Ising model on the stacked triangular lattice: how to share the energy among clusters

The infinite stacked triangular lattice consists of the integer points (x, y, z), with metric R² = x² + xy + y² + 2z². Each site has a spin σ = ±1, and H = Σ J σᵢσⱼ − Σ h σᵢ, counting each pair once, with couplings labelled by symmetry class.

class | R² | example | pairs per site
1 | 1 | (0,0,0) to (1,0,0) | 3
2 | 2 | (0,0,0) to (0,0,1) | 1

Bound the ground-state energy per site, E₀, for (J₁, J₂, h) = (−6, 5, 2), (3, 2, 5) and (3, 2, 2).

With spatial averages M = ⟨σ⟩ and C = ⟨σᵢσⱼ⟩, the energy per site is E = 3J₁C₁ + J₂C₂ − hM. If a cluster's energy ε averages to E over its symmetry images, then E₀ ≥ min ε. Equal shares divide each coefficient by the number of such terms in the cluster. Optimized shares, from a linear program, move weight between terms that are congruent under the lattice's symmetries. Consistent marginals also allow differences of congruent products that are not in H, which average to zero too. Every bound is checked exactly on all states. The clusters need not be nested, and a site's letter also stands for its value.

sites | cluster | terms in M, C₁, C₂ | states up to symmetry
6 | a (0,0,0), b (1,0,0), c (0,1,0), d (0,0,1), e (1,0,1), f (0,1,1) | 6, 6, 3 | 13
9 | a (0,0,0), b (1,0,0), c (0,1,0), d (0,0,1), e (1,0,1), f (0,1,1), g (0,0,2), k (1,0,2), l (0,1,2) | 9, 9, 6 | 74
10 | a (0,0,0), b (1,0,0), c (2,0,0), d (0,1,0), e (1,1,0), f (0,0,1), g (1,0,1), k (2,0,1), l (0,1,1), m (1,1,1) | 10, 14, 5 | 288
14 | a (1,0,0), b (2,0,0), c (0,1,0), d (1,1,0), e (2,1,0), f (0,2,0), g (1,2,0), k (1,0,1), l (2,0,1), m (0,1,1), o (1,1,1), p (2,1,1), r (0,2,1), s (1,2,1) | 14, 24, 7 | 904

The 6-site cluster can be checked by hand. The table below lists its states up to symmetry, with their sums of the terms in M, C₁, C₂, and their energies.
For (−6, 5, 2), equal shares for (M, C₁, C₂) are (−1/3, −3, 5/3), which gives ε₁ ≥ −23.
For (3, 2, 5), equal shares are (−5/6, 3/2, 2/3), which gives ε₂ ≥ −16/3.
For (3, 2, 2), equal shares are (−1/3, 3/2, 2/3), which gives ε₃ ≥ −5.

abcdef | sums of its terms | 3ε₁ | 6ε₂ | 6ε₃
++++++ | 6, 6, 3 | −45 | 36 | 54
+++++− | 4, 2, 1 | −17 | 2 | 14
++++−− | 2, 2, −1 | −25 | 4 | 10
+++−−− | 0, 6, −3 | −69 | 42 | 42
++−++− | 2, −2, 3 | 31 | −16 | −10
++−+−+ | 2, −2, −1 | 11 | −32 | −26
++−+−− | 0, −2, 1 | 23 | −14 | −14
++−−−+ | 0, −2, −3 | 3 | −30 | −30
++−−−− | −2, 2, −1 | −21 | 24 | 18
+−−+−− | −2, −2, 3 | 35 | 4 | −2
+−−−+− | −2, −2, −1 | 15 | −12 | −18
+−−−−− | −4, 2, 1 | −9 | 42 | 30
−−−−−− | −6, 6, 3 | −33 | 96 | 78

For (−6, 5, 2), take σ = −1 only where z ≡ 0 mod 2 (2-site cell). Its moments (M, C₁, C₂) are (0, 1, −1), so E₀ ≤ −23. The table gives a lowest state of each cluster under equal shares, and its lower bounds. Gaps, in brackets, are relative to the ordering energy (a uniformly random configuration’s energy minus this one’s), 23. Consistent marginals gain nothing over optimized shares on these clusters. An entry “same” repeats the bound to its left.

sites | lowest state | equal | optimized
6 | +++−−− | −23 | same
9 | +++−−−+++ | −71/3 (2.9%) | −23
10 | +++++−−−−− | −23 | same
14 | +++++++−−−−−−− | −23 | same

So E₀ = −23. On 9 sites equal shares pick +++−−−+++, which, averaged over the cluster's symmetries, gives ⟨d⟩ = −1 but ⟨a⟩ = 1, although these are congruent.

For (3, 2, 5), take σ = −1 only where x − y − z ≡ 0 mod 3 (3-site cell). Its moments are (1/3, −1/3, −1/3), so E₀ ≤ −16/3. Gaps, in brackets, are relative to the ordering energy, 16/3. Consistent marginals gain nothing over optimized shares on these clusters.

sites | lowest state | equal | optimized
6 | ++−+−+ | −16/3 | same
9 | ++−−−+++− | −50/9 (4.2%) | −16/3
10 | ++−−++−++− | −212/35 (14%) | −16/3
14 | +−−+++−−+++−−+ | −93/14 (25%) | −16/3

So E₀ = −16/3.

For (3, 2, 2), take σ = −1 only where y + z ≡ 0 mod 2 (2-site cell). Its moments are (0, −1/3, −1), so E₀ ≤ −5. Gaps, in brackets, are relative to the ordering energy, 5. Consistent marginals gain nothing over optimized shares on these clusters.

sites | lowest state | equal | optimized
6 | ++−−−+ | −5 | same
9 | ++−−−+++− | −47/9 (4.4%) | −5
10 | ++−−+−−++− | −41/7 (17%) | −5
14 | +−−+++−−++−−−+ | −13/2 (30%) | −5

So E₀ = −5.

The linear programs for the two largest clusters took 0.2 s on 10 sites and 0.4 s on 14 sites.